The best order of 5 unequal line charges in a linear harmonic trap

5 classical particles move on the x axis: 3 of kind A (charge q = 2, trap energy x²), 1 of kind B (charge q = 3, trap energy 1.5x²) and 1 of kind C (charge q = 9, trap energy 4.5x²). A pair at distance r adds −qq′ ln r. Find the order in the ground state, and enclose its energy E₀.

Bounds, including the cost of other orders, are rounded outwards (lower ones down, upper ones up), and the closest rival's energy down and its slack up. Percentages come from the printed bounds.

Clusters first. Write each trap energy as kx²/2. The k total 18, so Lagrange's identity bounds the trap energy below by Σ_pairs kk′r²/36, and each pair can be minimized alone.
pair | number | energy | best r | minimum
AA | 3 | (1/9)r² − 4 ln r | 4.243 | −3.7807
AB | 3 | (1/6)r² − 6 ln r | 4.243 | −5.6711
AC | 3 | (1/2)r² − 18 ln r | 4.243 | −17.0133
BC | 1 | (3/4)r² − 27 ln r | 4.243 | −25.5200
So E₀ ≥ −104.92. The sum of a triple's three such pair energies has the minimum (certified as below) AAA −9.956 (×1), ABA −13.419 (×3), ACA −35.333 (×3), ACB −44.691 (×3). Each pair lies in 3 triples, and dividing the total by 3 gives E₀ ≥ −96.77. The 5 clusters of 4, divided by 3, give −90.00.

In a fixed order each pair energy is convex in x′ − x, so it lies above its tangent at trial positions, a constant force qq′/r. The particles then decouple. With G the net force on one from the others, minimizing kx²/2 − Gx gives E ≥ E_trial − Σ (kx − G)²/(2k) for that whole order. Take AACBA at −4.29, −2.86, −0.24, 2.62, 4.29. For each later particle, a row gives the distance, the pair energy and the force on that particle.
A₁ | 1.43, −1.4307, 2.7972 | 4.05, −25.1769, 4.4444 | 6.91, −11.59782, 0.8683 | 8.58, −8.59774, 0.4662
A₂ | 2.62, −17.33714, 6.8702 | 5.48, −10.20663, 1.0949 | 7.15, −7.86845, 0.5594
C₃ | 2.86, −28.37218, 9.4406 | 4.53, −27.19299, 3.9735
B₄ | 1.67, −3.07694, 3.5928
particle | G | kx | slack
A₁ | −8.5761 | −8.58 | 3.8×10⁻⁶
A₂ | −5.7273 | −5.72 | 1.3×10⁻⁵
C₃ | −2.0995 | −2.16 | 0.00020
B₄ | 7.811 | 7.86 | 0.00040
A₅ | 8.5919 | 8.58 | 3.5×10⁻⁵
The rows' pair energies sum to −46.80316 − 35.41222 − 55.56517 − 3.07694, and the trap adds 55.54360. The minimum for AACBA is therefore in [−85.3146, −85.3138].

trial for AACBA | lower | upper | gap/(Σ_pairs qq′)
equal spacing 2.1 from −4.3, matched to the equilibrium | −95 | −81 | 13%
equilibrium rounded to 0.1 | −85.368 | −85.290 | 0.070%
equilibrium rounded to 0.01 | −85.31456 | −85.31389 | 0.00060%
equilibrium rounded to 0.001 | −85.3140951 | −85.3140929 | 2.0×10⁻⁶%
Here Σ_pairs qq′ = 111. Measured from the final upper bound, the cluster bounds leave 18%, 10% and 4.2%.

The closest rival, AACAB, taken at −4.29, −2.86, −0.24, 2.33, 3.94, has the unbalanced forces 0.005, −0.006, 0.011, −0.008, −0.023, so it can't go below its energy less its slack, −85.150 − 0.001 = −85.151. Certifying all 10 orders (up to reflection) at their equilibria, in interval arithmetic, took 0.01 s.
rank | order | spacings | E, at least
1 | AACBA | 1.43, 2.62, 2.85, 1.68 | −85.3140939
2 | AACAB | 1.43, 2.62, 2.57, 1.61 | −85.150
3 | AAACB | 1.37, 1.24, 2.50, 3.07 | −84.834
4 | AABCA | 1.37, 1.46, 2.76, 2.91 | −84.725
5 | ABACA | 1.63, 1.45, 2.50, 2.91 | −84.699
6 | ACAAB | 2.91, 2.48, 1.21, 1.54 | −84.475
7 | AABAC | 1.35, 1.42, 1.39, 2.50 | −82.90
8 | AAABC | 1.34, 1.18, 1.37, 2.76 | −82.86
9 | ABAAC | 1.61, 1.39, 1.15, 2.48 | −82.81
10 | BAAAC | 1.51, 1.15, 1.14, 2.48 | −82.57
The first equilibrium's energy is at most −85.3140938. So −85.3140939 ≤ E₀ ≤ −85.3140938, and the ground state is AACBA. Any inequivalent order costs at least 0.16 more, about 0.14% of Σ_pairs qq′.